Ground-state bootstrap of coupled anharmonic modes

On the whole of ℝ³, with ħ = 1, H = ½(p_x² + p_y² + p_z²) + V and
  V = 0.5x⁴ + 0.1y⁴ + z² + 0.5z⁴ + x²y² − 0.5xyz.
Bound the ground energy E₀ on both sides.

Bounds, including derived ones, are rounded outwards (lower ones down, upper ones up). Widths and growth factors come from the printed numbers, and keep two significant digits.

The ground state is invariant under (y, z) → (−y, −z) and (x, z) → (−x, −z). The partial derivatives of V are
  V_x = 2x³ + 2xy² − 0.5yz
  V_y = 2x²y + 0.4y³ − 0.5xz
  V_z = 2z³ − 0.5xy + 2z
Stationarity, ⟨[H, O]⟩ = 0, gives
  O = xp_x: ⟨p_x²⟩ = 2⟨x⁴⟩ + 2⟨x²y²⟩ − 0.5⟨xyz⟩
  O = yp_y: ⟨p_y²⟩ = 2⟨x²y²⟩ + 0.4⟨y⁴⟩ − 0.5⟨xyz⟩
  O = zp_z: ⟨p_z²⟩ = 2⟨z⁴⟩ − 0.5⟨xyz⟩ + 2⟨z²⟩
So E₀ = ⟨ε⟩, with ε = 1.5x⁴ + 3x²y² + 0.3y⁴ + 1.5z⁴ − 1.25xyz + 2z².

Every state has ⟨O†O⟩ ≥ 0, and the ground state also has ⟨O†[H, O]⟩ ≥ 0, as O cannot lower its energy. For O = ∂_x + W, with a polynomial W, these are ⟨P⟩ ≥ 0 and ⟨N⟩ ≥ 0, where
  P = xV_x + W² − W_x, N = ½V_xx − 2WV_x + 0.5|∇W|², and likewise in the other variables.

From below:
  O = ∂_x + 1.2x: P₁ = 2x⁴ + 2x²y² − 0.5xyz + 1.44x² − 1.2
  O = ∂_y + 0.8y: P₂ = 2x²y² + 0.4y⁴ − 0.5xyz + 0.64y² − 0.8
  O = ∂_z + 1.6z − 0.3xy: P₃ = 0.09x²y² + 2z⁴ − 1.46xyz + 4.56z² − 1.6
  ε − 0.5P₁ − 0.5P₂ − 0.5P₃ = 0.5x⁴ + 0.955x²y² + 0.1y⁴ + 0.5z⁴ − 0.02xyz − 0.72x² − 0.32y² − 0.28z² + 1.8
This equals 1.49 + Σ vᵀGv, where the positive pivots of G's Gaussian elimination show that it is a sum of squares:
  v = (z², y², x², 1), G = [0.5, 0, 0, −0.14225; 0, 0.1, 0.2225, −0.16; 0, 0.2225, 0.5, −0.36; −0.14225, −0.16, −0.36, 0.31], pivots ≈ 0.50, 0.10, 0.0049, 0.010
  v = (xy, z), G = [0.51, −0.01; −0.01, 0.0045], pivots ≈ 0.51, 0.0043
Hence E₀ ≥ 1.49.

From above:
  O = ∂_x + 2.3x: N₄ = −9.2x⁴ − 9.2x²y² + 2.3xyz + 3x² + y² + 2.645
  O = ∂_y + 1.5y: N₅ = −6x²y² − 1.2y⁴ + 1.5xyz + x² + 0.6y² + 1.125
  O = ∂_z + 2.1z: N₆ = −8.4z⁴ + 2.1xyz − 5.4z² + 3.205
  −ε − 0.2N₄ − 0.3N₅ − 0.3N₆ = 0.34x⁴ + 0.64x²y² + 0.06y⁴ + 1.02z⁴ − 0.29xyz − 0.9x² − 0.38y² − 0.38z² − 1.828
This equals −2.5 + Σ vᵀGv:
  v = (z², y², x², 1), G = [1.02, 0, 0, −0.226; 0, 0.06, 0.14, −0.19; 0, 0.14, 0.34, −0.45; −0.226, −0.19, −0.45, 0.672], pivots ≈ 1.0, 0.060, 0.013, 0.017
  v = (xy, z), G = [0.36, −0.145; −0.145, 0.072], pivots ≈ 0.36, 0.014
Hence E₀ ≤ 2.5.

Give weight 1 to x, y and z and weight 2 to each momentum. Both conditions, for all O up to a total weight, and stationarity, for products of two such O, form a semidefinite program in the moments. Its least and greatest ⟨H⟩ bound E₀, and its duals are checked exactly. The width between the bounds is relative to the zero-point energy, E₀ − min V ≈ 1.84.

constraints | free moments | lower | upper | width | seconds
⟨V⟩ with position moments only | 10 | −0.0001 | none | — | 0.04
weight 2, without ⟨O†[H, O]⟩ ≥ 0 | 10 | 1.50 | none | — | 0.06
weight 2 (13 operators) | 13 | 1.50 | 2.39 | 0.48 | 0.08
weight 3 (32 operators) | 35 | 1.8413 | 1.880 | 0.021 | 0.2
weight 4 (71 operators) | 71 | 1.844247 | 1.84473 | 2.6×10⁻⁴ | 1
weight 5 (140 operators) | 142 | 1.84426243 | 1.84426316 | 4.0×10⁻⁷ | 8
weight 6 (259 operators) | 245 | 1.84426248 | 1.84426250 | 1.1×10⁻⁸ | 93

Trial states give E₀ ≤ 1.856 (Hartree product) and E₀ ≤ 1.84426250 (24 oscillator states a variable). The bootstrap's upper bound passes the first at weight 4.

With constraints left out at weight 4, each bound's distance from the opposite end of the best interval, [1.84426248, 1.84426250], grows by the factor in brackets:

restriction | lower | upper
no O above weight 2 mixes variables | 1.831 (×860) | 1.904 (×130)
no O above weight 2 mixes three variables | 1.844245 (×1.1) | 1.84501 (×1.6)
⟨O†[H, O]⟩ ≥ 0 only to weight 3, stationarity kept | 1.8413 (×190) | 1.880 (×76)
no O of weight 4 acts on y | 1.84332 (×61) | 1.865 (×44)
no O of weight 4 acts on z | 1.84395 (×20) | 1.8496 (×11)

The same constraints bound other means. The further columns are uncertified.

mean of | certified at weight 4 | a loose optimum at weight 2, without ⟨O†[H, O]⟩ ≥ 0 | Hartree product state
x² | [0.31380, 0.31463] | 0.42 | 0.31
y² | [0.4818, 0.4831] | 0.63 | 0.47
z² | [0.26786, 0.26798] | 0.31 | 0.27
x²y² | [0.13260, 0.13335] | 0 within 10⁻⁴ | 0.14
y²z² | [0.12932, 0.12989] | 0.19 | 0.13
x²z² | [0.08419, 0.08458] | 0.13 | 0.083
x⁴ | [0.27568, 0.27650] | 0.30 | 0.26
p_x² | [0.81417, 0.81474] | 0.59 | 0.82

The covariance of x² and y² is in [−0.0194, −0.0178], so they are anticorrelated. O = y + 0.04xz − 0.07x²y − 0.03y³ has zero mean, ⟨O[H, O]⟩ ≤ 0.4406 and ⟨O²⟩ ≥ 0.4266, so E₁ − E₀ ≤ 1.033 (diagonalization gives 1.030). The variance of x is at least 0.313, so the dipole sum rule makes its polarizability at least 4 × 0.313² ≥ 0.391.